Random pinning in a harmonic ladder with unequal legs: the zero-point energy

Atoms of mass 1 (A) and 2 (B) on the infinite ladder with unequal legs (one leg of A sites and one of B sites) have one displacement x each. An A site (1/2 of all) has 2 AA bonds and 1 rung bond, and a B site has 2 BB bonds and 1 rung bond. A bond costs ½K(x_i − x_j)², with K = 4 (AA), 2 (BB) and 1 (rung), and each site has a tether 2x². Independently, with probability 3/4, each tether has its stiffness multiplied by 16.
Bound the quantum ground-state energy per atom, e, with ħ = 1.

Bounds and ranges, including those in percent, are rounded outwards (lower ends down, upper ends up). Gaps and other percentages come from the printed bounds.

Let ξ = 1 or 16 be the factor on a tether's stiffness, so that ξ_k = ⟨ξᵏ⟩ = 49/4, 769/4, 12289/4, 196609/4. With D the force-constant matrix in mass-weighted coordinates, e = ½ tr √D per atom. This is 1.399210 to 1.399211 if every ξ = 1, and 3.602414 to 3.602415 if every ξ = 16. It is jointly concave in the ξ's and, as a trace norm, jointly convex in their square roots. By Jensen's inequality, the uniform crystal with ξ = 49/4 gives e ≤ 3.201, and that with ξ = 169/16 = ⟨√ξ⟩² gives e ≥ 3.001. Raising one ξ lowers D^(−1/2), and with it the slope of e in any other, so e is also concave in the probability. Two pure domains thus give e ≥ 1/4 × 1.399210 + 3/4 × 3.602414 ≥ 3.051.

At most μ₀ = 1 mode per atom can have ω > 0. The moments μ_k = tr Dᵏ per atom are sums over closed walks on the atoms. Staying has the weight (9 + 4ξ)/m on A and (5 + 4ξ)/m on B, and stepping along a bond −K/m. Using one tether j times brings a factor ξ_j:
μ₁ = 23/4 + 3ξ₁ = 85/2
μ₂ = 489/8 + 41ξ₁ + 10ξ₂ = 19887/8
μ₃ = 13127/16 + (2829/4)ξ₁ + 231ξ₂ + 36ξ₃ = 164495
μ₄ = 385169/32 + (25953/2)ξ₁ + 5023ξ₂ + 528ξ₁² + 1192ξ₃ + 136ξ₄ = 370007405/32

Now 2e sums ω over the modes, and μ_k sums ω²ᵏ. By Hölder's inequality, e ≤ ½√(μ₀μ₁) ≤ 3.2597 and e ≥ ½√(μ₁³/μ₂) ≥ 2.7785. Polynomials that are nonnegative for ω ≥ 0 and have no odd power beyond ω, summed over the modes, do better:
(ω − 4)²(ω − 8)²(ω² + 24ω + 176) = ω⁶ − 192ω⁴ + 19200ω² − 110592ω + 180224 ≥ 0, so 221184e ≤ 180224μ₀ + 19200μ₁ − 192μ₂ + μ₃, or e ≤ 3.0899.
ω(ω − 6)²(ω − 9)²(31ω³ + 930ω² + 9999ω + 40500) = 31ω⁸ − 7578ω⁶ + 698463ω⁴ − 36452916ω² + 118098000ω ≥ 0, so 236196000e ≥ 36452916μ₁ − 698463μ₂ + 7578μ₃ − 31μ₄, or e ≥ 2.9681.

Such polynomials with n double roots need the moments up to μ_2n, and the best roots are Gauss nodes. The moments are exact, from an expansion in the fluctuations of ξ with the listed number of terms.
n | μ_2n/μ_(2n−1) | terms | e ≥ | e ≤ | gap/upper bound | seconds from n − 1 to n
2 | 70.3 | 30 | 2.980 | 3.088 | 3.5% | 0.002
3 | 73.8 | 78 | 3.021 | 3.061 | 1.3% | 0.002
4 | 75.1 | 188 | 3.0454 | 3.0573 | 0.39% | 0.003
5 | 75.8 | 432 | 3.0509 | 3.0558 | 0.16% | 0.004
6 | 76.3 | 958 | 3.05448 | 3.05563 | 0.038% | 0.006
8 | 77.1 | 4366 | 3.055336 | 3.055558 | 0.0073% | 0.02
10 | 77.7 | 18668 | 3.055499 | 3.055546 | 0.0015% | 0.1
12 | 78.2 | 76622 | 3.055537 | 3.055545 | 0.00026% | 0.4
In all, 3.055537 ≤ e ≤ 3.055545.

The random mixture lies 0.128% to 0.129% above two pure domains. At other probabilities, with n = 15:
probability | μ₁ | μ₂ | e ≥ | e ≤ | excess over domains
0.1 | 13.25 | 428.625 | 1.621538 | 1.621541 | 0.123% to 0.125%
0.25 | 20 | 903.375 | 1.954130 | 1.954134 | 0.211% to 0.212%
0.5 | 31.25 | 1694.625 | 2.506172 | 2.506175 | 0.214% to 0.215%
0.9 | 49.25 | 2960.625 | 3.383956 | 3.383957 | 0.055% to 0.056%